Seven strictly correlated electrons in a harmonic dot

In the continuous plane, seven electrons have the angle-averaged density ρ of oscillator orbitals of unit length. By radial nodes and angular momentum, the occupations are 1 in (0, 0), 2 in (0, 1), 2 in (0, 2), 1 in (1, 0) and 1 in (0, 3). Pairs at distance d repel with w = 1/d. V is the least mean repulsion of any plan, a joint distribution of the 7 positions with density ρ.

Bounds on V are rounded outwards (lower ones down, upper ones up), and percentages come from the printed numbers unless stated otherwise.

A first bound uses only ∫r²ρ = 1·1 + 2·2 + 2·3 + 1·3 + 1·4 = 18. As Σ_{i<j} d² = 7Σ|r_i|² − |Σr_i|², the mean d² of the 21 pairs is at most (1/3)·18 = 6, and since w is falling and convex in d², V is at least 21 times w at that d²: V ≥ 8.5.

Upper bounds. The mean number N(r) within r is 1, 2, … at r = 0.775, 1.12, 1.38, 1.60, 1.84, 2.14. Cut ρ into 1400 thin annuli of equal weight, deal them into 200 equally likely configurations, optimize each one's angles and rotate it at random. Placing electrons at N(r) = t, 1 + t, 2 + t, … for 0 < t < 1 gives V ≤ 10.3312, the zigzag t, 2 − t, 2 + t, 4 − t, 4 + t, … gives 10.2801, and annealing the deal gives 10.2677 (3 s).

Lower bounds. Suppose w ≥ g = u(r) + u(r′) + Σ_{l≤L} K_l(r, r′) cos lθ at all radii and mutual angles θ, where each kernel K_l is positive semidefinite. Summed over all pairs and self-pairs, its term is a sum of squared multipole moments, which average at least those of ρ (zero for l > 0). So V ≥ 6∫ρu + ½∬ρρK₀ − ½Σ∫ρK_l(r, r). A semidefinite program finds g in 18 radial splines, and interval arithmetic checks it everywhere, lowering it slightly where needed. Gaps to the best plan are relative to its repulsion:
L | unknowns | V ≥ | gap | time | g at r = r′ = 1.5
0 | 171 | 7.7049 | 25% | 3 s | 0.333
1 | 342 | 9.5697 | 6.8% | 5 s | 0.467 + 0.183 cos θ
2 | 513 | 10.1057 | 1.6% | 7 s | 0.540 + 0.283 cos θ + 0.076 cos 2θ
3 | 684 | 10.2398 | 0.27% | 9 s | 0.582 + 0.344 cos θ + 0.121 cos 2θ + 0.031 cos 3θ
4 | 855 | 10.2550 | 0.12% | 12 s | 0.600 + 0.373 cos θ + 0.143 cos 2θ + 0.046 cos 3θ + 0.009 cos 4θ
6 | 1197 | 10.2554 | 0.12% | 16 s | 0.601 + 0.375 cos θ + 0.144 cos 2θ + 0.047 cos 3θ + 0.009 cos 4θ
Terms of g under 0.0005 in size are left out.

So 10.2554 ≤ V ≤ 10.2677. What follows is uncertified. In the best plan, multipole fluctuations account for 6% of the unrounded gap (l = 0), 11% (l = 1), 16% (l = 2), 5% (l = 3) and 8% (l = 4). The rest is any other l, w − g on the plan's pairs, and discretization.

The bound's derivative approximates the Kantorovich potential v = δV/δρ; a trap −v would balance the repulsion. The last three columns are averages over the best plan, for an electron at r and for the count within r:
r | N(r) | ρ | v − v(2.6) | r² × outward force | distance to nearest neighbour | count's variance
0.32 | 0.20 | 0.58 | 2.05 | 0.03 | 1.4 | 0.16
0.58 | 0.59 | 0.51 | 1.95 | 0.17 | 1.4 | 0.24
0.87 | 1.23 | 0.48 | 1.76 | 0.62 | 1.4 | 0.18
1.1 | 1.93 | 0.50 | 1.54 | 1.23 | 1.5 | 0.40
1.3 | 2.68 | 0.50 | 1.33 | 1.84 | 1.5 | 0.31
1.4 | 3.10 | 0.49 | 1.22 | 2.25 | 1.4 | 0.16
1.6 | 3.99 | 0.44 | 0.986 | 2.97 | 1.5 | 0.25
1.7 | 4.42 | 0.40 | 0.871 | 3.27 | 1.5 | 0.38
1.9 | 5.23 | 0.31 | 0.650 | 3.84 | 1.5 | 0.59
2.1 | 5.88 | 0.21 | 0.443 | 4.40 | 1.6 | 0.23
2.3 | 6.35 | 0.13 | 0.253 | 4.88 | 1.7 | 0.23
2.6 | 6.76 | 0.053 | 0 | 5.31 | 1.8 | 0.18

How closely the rounded series for g follow w at r = r′ = 1.5:
θ | w | L = 1 | L = 2 | L = 4 | L = 6
15° | 2.554 | 0.644 | 0.879 | 1.121 | 1.126
30° | 1.288 | 0.625 | 0.823 | 0.990 | 0.993
45° | 0.871 | 0.596 | 0.740 | 0.822 | 0.824
60° | 0.667 | 0.559 | 0.644 | 0.665 | 0.665
75° | 0.548 | 0.514 | 0.547 | 0.545 | 0.545
90° | 0.471 | 0.467 | 0.464 | 0.466 | 0.466
105° | 0.420 | 0.420 | 0.401 | 0.417 | 0.417
120° | 0.385 | 0.376 | 0.361 | 0.384 | 0.384
150° | 0.345 | 0.309 | 0.333 | 0.344 | 0.344
180° | 0.333 | 0.284 | 0.333 | 0.333 | 0.332

Each program's dual is a relaxed pair distribution. In any plan 7 + 2⟨Σ_{i<j} cos lθ⟩ is a mean square, but these distributions need to keep it nonnegative only for l ≤ L:
l | L = 1 | L = 2 | L = 4 | L = 6 | plan
1 | 0.3 | 0.3 | 0.1 | 0.1 | 0.1
2 | −28 | 1.1 | 1.7 | 1.7 | 1.9
3 | 25 | −23 | 0.4 | 0.4 | 0.4
4 | 31 | 31 | 1.1 | 1.1 | 2.1
5 | −14 | 8 | 10 | 11 | 15
6 | −6 | 20 | 16 | 16 | 11

Some of the plan's configurations, as radii and angles from the outermost, with their repulsion before rounding:
3.1 at 0°, 1.7 at 180°, 1.5 at 249°, 1.5 at 111°, 1.2 at 317°, 1.2 at 42°, 0.23 at 181°: repulsion 10.1
2.4 at 0°, 1.9 at 179°, 1.6 at 248°, 1.6 at 111°, 1.1 at 313°, 1.1 at 46°, 0.40 at 181°: repulsion 10.3
2.2 at 0°, 2.1 at 178°, 1.7 at 248°, 1.6 at 109°, 1.1 at 310°, 1.0 at 47°, 0.53 at 182°: repulsion 10.3
2.4 at 0°, 2.0 at 156°, 1.9 at 236°, 1.4 at 92°, 1.3 at 299°, 0.85 at 25°, 0.64 at 188°: repulsion 10.2
2.2 at 0°, 2.1 at 165°, 1.9 at 248°, 1.4 at 104°, 1.1 at 306°, 0.90 at 40°, 0.73 at 196°: repulsion 10.3